26 free fermions in a nonomino

· A · ·
· B C D
E F G ·
H I · ·

A to I are unit squares. Spinless fermions fill the lowest 26 levels λₙ of the continuum −∇² in their union, which has hard walls. Bound each level and the total energy. Which level is sin πx sin πy?

Bounds are rounded outwards (lower ones down, upper ones up). Gaps and percentages come from the printed bounds.

With area 9, the Li–Yau bound on the sum is 2π×26²/9 ≥ 471.9. Cutting the region into rectangles, and freeing each side that isn't entirely wall, lowers every level. A rectangle's levels are π² times the sum of (half-waves/length)² along x and y:

piece | size | hard on | levels/π²
A | 1×1 | left, right, top | 1 + (1/2)² = 5/4; 1 + (3/2)² = 13/4; too high: 2² + (1/2)² = 17/4
B | 1×1 | left | (1/2)² + 0 = 1/4; (1/2)² + 1 = 5/4; (3/2)² + 0 = 9/4; (3/2)² + 1 = 13/4; too high: (1/2)² + 2² = 17/4
CG | 1×2 | bottom, top | 0 + (1/2)² = 1/4; 0 + 1 = 1; 1 + (1/2)² = 5/4; 1 + 1 = 2; 0 + (3/2)² = 9/4; 1 + (3/2)² = 13/4; too high: 0 + 2² = 4
D | 1×1 | right, bottom, top | (1/2)² + 1 = 5/4; (3/2)² + 1 = 13/4; too high: (1/2)² + 2² = 17/4
EFHI | 2×2 | left, bottom | (1/4)² + (1/4)² = 1/8; (1/4)² + (3/4)² = 5/8; (3/4)² + (1/4)² = 5/8; (3/4)² + (3/4)² = 9/8; (1/4)² + (5/4)² = 13/8; (5/4)² + (1/4)² = 13/8; (3/4)² + (5/4)² = 17/8; (5/4)² + (3/4)² = 17/8; (1/4)² + (7/4)² = 25/8; (5/4)² + (5/4)² = 25/8; (7/4)² + (1/4)² = 25/8; (3/4)² + (7/4)² = 29/8; (7/4)² + (3/4)² = 29/8; too high: (5/4)² + (7/4)² = 37/8

Hard partitions raise every level:

piece | size | levels/π²
AB, CG | 1×2 | 1 + (1/2)² = 5/4; 1 + 1 = 2; 1 + (3/2)² = 13/4; 2² + (1/2)² = 17/4; 1 + 2² = 5; 2² + 1 = 5; too high: 2² + (3/2)² = 25/4
D | 1×1 | 1 + 1 = 2; 1 + 2² = 5; 2² + 1 = 5; too high: 2² + 2² = 8
EFHI | 2×2 | (1/2)² + (1/2)² = 1/2; (1/2)² + 1 = 5/4; 1 + (1/2)² = 5/4; 1 + 1 = 2; (1/2)² + (3/2)² = 5/2; (3/2)² + (1/2)² = 5/2; 1 + (3/2)² = 13/4; (3/2)² + 1 = 13/4; (1/2)² + 2² = 17/4; 2² + (1/2)² = 17/4; (3/2)² + (3/2)² = 9/2; 1 + 2² = 5; 2² + 1 = 5; too high: (3/2)² + 2² = 25/4

Crouzeix–Raviart levels μₙ on triangles of diameter at most h give 1/λₙ ≤ 1/μₙ + (0.1893h)² (Liu). This proves λ₃₀ ≥ 53.4, which lets the Lehmann–Goerisch method turn 29 piecewise polynomial Ritz functions into lower bounds. Level by level, there are four lower bounds and two upper ones:

n | ≥ cut | ≥ enclosing 4×4 box | ≥ Liu | ≥ Lehmann | ≤ Ritz | ≤ partitioned
1 | 1.23 | 1.23 | 3.54 | 3.5707 | 3.5708 | 4.94
2 | 2.46 | 3.08 | 5.41 | 5.4342 | 5.4343 | 12.34
3 | 2.46 | 3.08 | 9.63 | 9.7150 | 9.7151 | 12.34
4 | 6.16 | 4.93 | 9.95 | 10.0464 | 10.0465 | 12.34
5 | 6.16 | 6.16 | 11.99 | 12.0742 | 12.0743 | 12.34
6 | 9.86 | 6.16 | 13.09 | 13.1797 | 13.1798 | 19.74
7 | 11.10 | 8.01 | 14.85 | 14.9588 | 14.9589 | 19.74
8 | 12.33 | 8.01 | 16.37 | 16.4780 | 16.4781 | 19.74
9 | 12.33 | 10.48 | 19.60 | 19.7392 | 19.7393 | 19.74
10 | 12.33 | 10.48 | 20.84 | 21.1488 | 21.1489 | 24.68
11 | 12.33 | 11.10 | 21.85 | 22.0607 | 22.0608 | 24.68
12 | 16.03 | 12.33 | 23.43 | 23.6936 | 23.6938 | 32.08
13 | 16.03 | 12.33 | 25.45 | 25.7935 | 25.7937 | 32.08
14 | 19.73 | 15.42 | 27.36 | 27.6713 | 27.6715 | 32.08
15 | 20.97 | 15.42 | 28.48 | 28.8088 | 28.8091 | 32.08
16 | 20.97 | 16.03 | 31.02 | 31.4329 | 31.4335 | 41.95
17 | 22.20 | 16.03 | 32.88 | 33.2984 | 33.2991 | 41.95
18 | 22.20 | 17.88 | 34.22 | 34.8424 | 34.8432 | 41.95
19 | 30.84 | 17.88 | 35.83 | 36.4174 | 36.4185 | 41.95
20 | 30.84 | 19.73 | 38.33 | 39.1363 | 39.1379 | 44.42
21 | 30.84 | 20.97 | 40.11 | 40.9083 | 40.9110 | 49.35
22 | 32.07 | 20.97 | 40.46 | 41.2166 | 41.2203 | 49.35
23 | 32.07 | 22.82 | 42.11 | 42.9698 | 42.9728 | 49.35
24 | 32.07 | 22.82 | 43.22 | 44.0718 | 44.0759 | 49.35
25 | 32.07 | 24.67 | 45.23 | 46.1094 | 46.1161 | 49.35
26 | 35.77 | 24.67 | 45.79 | 46.6078 | 46.6211 | 49.35

Below, bracketing sums the cut and partitioned columns, and the finer Liu row and the last row sum theirs. The other rows are separate runs. Rows with a polynomial degree use Lehmann–Goerisch and Ritz, on meshes that are plain or graded towards the re-entrant corners. Liu's totals are compared with the last upper bound.

method | size | total ≥ | total ≤ | gap/upper | time
bracketing | 5 and 4 pieces | 483 | 820 | 41% | –
Liu, h = 0.35 | 400 edges | 563.0 | – | 19% | 80 ms
Liu, h = 0.088 | 6784 edges | 681.0 | – | 1.5% | 1.4 s
degree 2 | 113 functions | no bound, as Ritz value 29 is 57.32 | 747.0 | – | 10 ms
degree 3 | 277 functions | 666 | 698 | 4.6% | 50 ms
degree 3, graded | 685 functions | 675 | 696 | 3.0% | 80 ms
degree 5, graded | 3141 functions | 691.384 | 691.425 | 0.0059% | 0.3 s

The function sin πx sin πy vanishes on every grid line, so 2π² = 19.739… is an exact level. Only the enclosure of λ₉ contains it, so it is that level, and simple. It has 9 nodal domains, which is all that Courant's theorem allows.